How low can the lattice energy of rigid-ion Mg₃P₂ be, over all crystal structures?

Ions are modelled as classical hard spheres with central point charges: Mg²⁺ of radius 0.7 Å and P³⁻ of radius 2.1 Å. Two ions that don't overlap have the energy Z_i Z_j/r, with r in Å, so the unit is e²/(4πε₀ Å), about 14.4 eV. The radii only define a model, which needn't reproduce a real compound. Bound E₀, the infimum of the Ewald energy per formula unit over all periodic arrangements with the composition Mg₃P₂, at any density and with any cell.

Bounds are rounded outwards (lower ones down, upper ones up). Gaps and the bounds on M come from the printed energy bounds.

Onsager spreads each charge over its ion's surface. By Newton's theorem no pair energy changes, and the total with the self-energies Z²/(2R) is a nonnegative field energy. So E₀ ≥ −(12/0.7 + 18/2.1)/2 ≈ −(17.1429 + 8.5714)/2 ≥ −12.86. Shells of like sign may overlap, since that only lowers their repulsion. So the cations' shells can grow by δ if the anions' shrink by δ. The best δ solves 12/(0.7 + δ)² = 18/(2.1 − δ)², and δ = 0.56 gives E₀ ≥ −(12/1.26 + 18/1.54)/2 ≈ −(9.5238 + 11.6883)/2 ≥ −10.61.

The contact distances are Mg–Mg 1.4, Mg–P 2.8, P–P 4.2, and the radius ratio is 0.33. Each structure type (or its antitype) below has its free parameters tuned within a range and is shrunk until ions touch. Only the nearest shells are listed.
type | P around Mg | touching, to 0.5% | volume (Å³) | E, at most
corundum (c/a = 2.73) | 2 at 2.80, 2 at 2.89 | Mg–P, P–P | 140 | −8.795
La₂O₃ (c/a = 1.42) | 2.67 at 2.80, 2 at 3.16 | Mg–P, P–P | 128 | −8.734
The first is R-3c (hexagonal axes) with a = 7.078 and c/a = 2.729, P at (0, 0, 0.359), Mg at (0.28, 0, 1/4).
The corundum type lies 1.815 above the better smearing bound. No shells overlap in it, so all of that is field energy.

More generally, replace each pair energy by a smooth h_ij(r) that is no larger beyond contact. If the matrix of Fourier transforms ĥ_ij(k) is positive semidefinite, the sum of h over all pairs and self-pairs is a sum of squares over k, so E₀ ≥ −[3h_MgMg(0) + 2h_PP(0)]/2. A semidefinite program takes h_ij as a Gaussian-smoothed pair energy plus a polynomial in r² times a Gaussian, and interval arithmetic verifies it. Its dual is the relaxed optimum, a set of neighbour shells (uncertified, and counted only above 0.02 neighbours) that no crystal need have. Gaps are relative to the best lattice energy found.
method | P touching Mg | h_MgMg(0), h_PP(0) | lower bound | gap | seconds (per Gaussian width)
ionic radii | – | 5.714, 4.286 | −12.86 | 46% | –
shifted radii | – | 3.175, 5.844 | −10.61 | 21% | –
degree 3 | 6.04 | 2.5623, 5.7611 | −9.605 | 9.2% | 0.8
degree 7 | 5.24 | 2.435, 5.695 | −9.348 | 6.3% | 0.9
degree 15 | 5.2 | 2.424, 5.697 | −9.333 | 6.1% | 2.5
degree 23 | 5.19 | 2.423, 5.697 | −9.332 | 6.1% | 3.8
So −9.332 ≤ E₀ ≤ −8.795.

nearest shells | relaxed optimum | corundum type
Mg around Mg | 10.7 at 3.55, 8.31 at 5.11 | 2 at 3.43, 2 at 3.84
P around Mg | 5.19 at 2.80, 6.14 at 4.81 | 2 at 2.80, 2 at 2.89
P around P | 12.9 at 4.20, 8.26 at 6.35 | 4 at 4.20–4.21, 3 at 4.65
Without the hard cores between like charges, the bound falls to −9.471, and the optimum has P–P pairs at 3.95.

Write E = −6M/2.8, so that M is the Madelung constant at the contact distance. The corundum type has M ≥ 4.104, and no arrangement of these ions has M > 4.355.